Laser alignment of SeI₂ at 1 GW/cm²

Treat SeI₂ as a rigid rotor with polarizabilities 22.77, 13.65 and 11.31 Å³ along its principal axes of inertia a, b and c (B3LYP/def2-TZVPPD), in a linearly polarized, nonresonant laser. With no angular momentum about the polarization, a state is a function of the polarization's direction n = (x, y, z) in that frame. In GHz, with L = −i n×∇ on the unit sphere, rounded rotational constants, a coupling of 0.3163 per Å³·GW/cm² and an isotropic shift dropped,

H = 3.49 L_x² + 0.489 L_y² + 0.429 L_z² − 3.62x² − 0.74y².

Ignoring nuclear spin, bound the ground level E, the distance δ to the lowest level that is odd under n → −n, and the alignment ⟨x²⟩. All claims are about this model, not about experiment.

Bounds, including derived ones, are rounded outwards (lower ones down, upper ones up). Percentages come from the printed numbers.

Write X = x², Y = y² and Z = z², so that X + Y + Z = 1. Since ‖(iL_x − w·yz)ψ‖² ≥ 0, L_x² ≥ w(Z − Y) − w²YZ for any real w, and cyclically for the other axes. The choices w = (−0.059, 2.01, −1.974) give

3.49 L_x² ≥ −0.20591(Z − Y) − 0.01214869YZ,
0.489 L_y² ≥ 0.98289(X − Z) − 1.9756089ZX,
0.429 L_z² ≥ −0.846846(Y − X) − 1.671674004XY,

so H ≥ U ≈ −1.7903X − 1.3809Y − 1.1888Z − 0.0121YZ − 1.9756ZX − 1.6717XY. A quadratic on a triangle is lowest at a corner, or at a stationary point of an edge or of the inside. The corners give −1.7903, −1.3809 and −1.1888, and the stationary points −2.0292 at (0.652, 0, 0.348) and −2.0286 at (0.622, 0.378, 0). Hence E ≥ −2.030, where the potential alone gives −3.62.

The table shows what each square is worth, with the other w's optimized again. If the w's add to zero, U is the local energy of the exponential of a quadratic form, as in Barta's method. Slack is the distance to the best upper bound below, −1.838339217, relative to the zero-point energy 1.78.

choice | bound | slack
all three free | −2.030 | 11%
sum zero: (−0.055, 2, −1.945) | −2.030 | 11%
without 3.49 L_x² | −2.034 | 11%
without 0.489 L_y² | −2.419 | 33%
without 0.429 L_z² | −2.365 | 30%

Here the third free parameter gains almost nothing over Barta's form.

From above, |x|² has ⟨x²⟩ = 5/7 and energy 0.918·4/3 − 3.62·5/7 − 0.74/7, so E ≤ −1.467, too high by 21% of the zero-point energy. To converge, keep the spherical harmonics of one parity up to degree J (Ritz's upper bound), and among the rest replace the potential by −3.62. That lowers H and leaves only degree J + 2 coupled, while higher degrees lie above 0.429(J + 4)(J + 5) − 3.62.

J (even, odd) | E | odd level | δ | time
0, 1 | [−2.18, −1.45] | [−1.61, −1.40] | [−0.16, 0.78] | 10 ms
2, 3 | [−1.841, −1.828] | [−1.5481, −1.5464] | [0.279, 0.295] | 10 ms
4, 5 | [−1.838344, −1.838298] | [−1.5478574, −1.5478542] | [0.290440, 0.290490] | 10 ms
6, 7 | [−1.838339264, −1.838339217] | [−1.5478571822, −1.5478571800] | [0.290482, 0.290483] | 20 ms

This passes the three squares at J = 2. Without the laser δ would be 0.918, so it is now 0.32 of that. E is concave in the coefficient 3.62 of −x², with slope −⟨x²⟩. It is at least −1.81561 at 3.58 and −1.86118 at 3.66, and at most −1.83833 midway. So (−1.81561 + 1.83833)/0.04 ≤ ⟨x²⟩ ≤ (−1.83833 + 1.86118)/0.04, and the a axis of SeI₂ has 0.5680 ≤ ⟨x²⟩ ≤ 0.5713. The last Ritz state has means (0.57, 0.217, 0.213) for (X, Y, Z), uncertified.

Gaps and ratios use the printed bounds unless stated. Intermediate decimals and uncertified values are each rounded from full precision.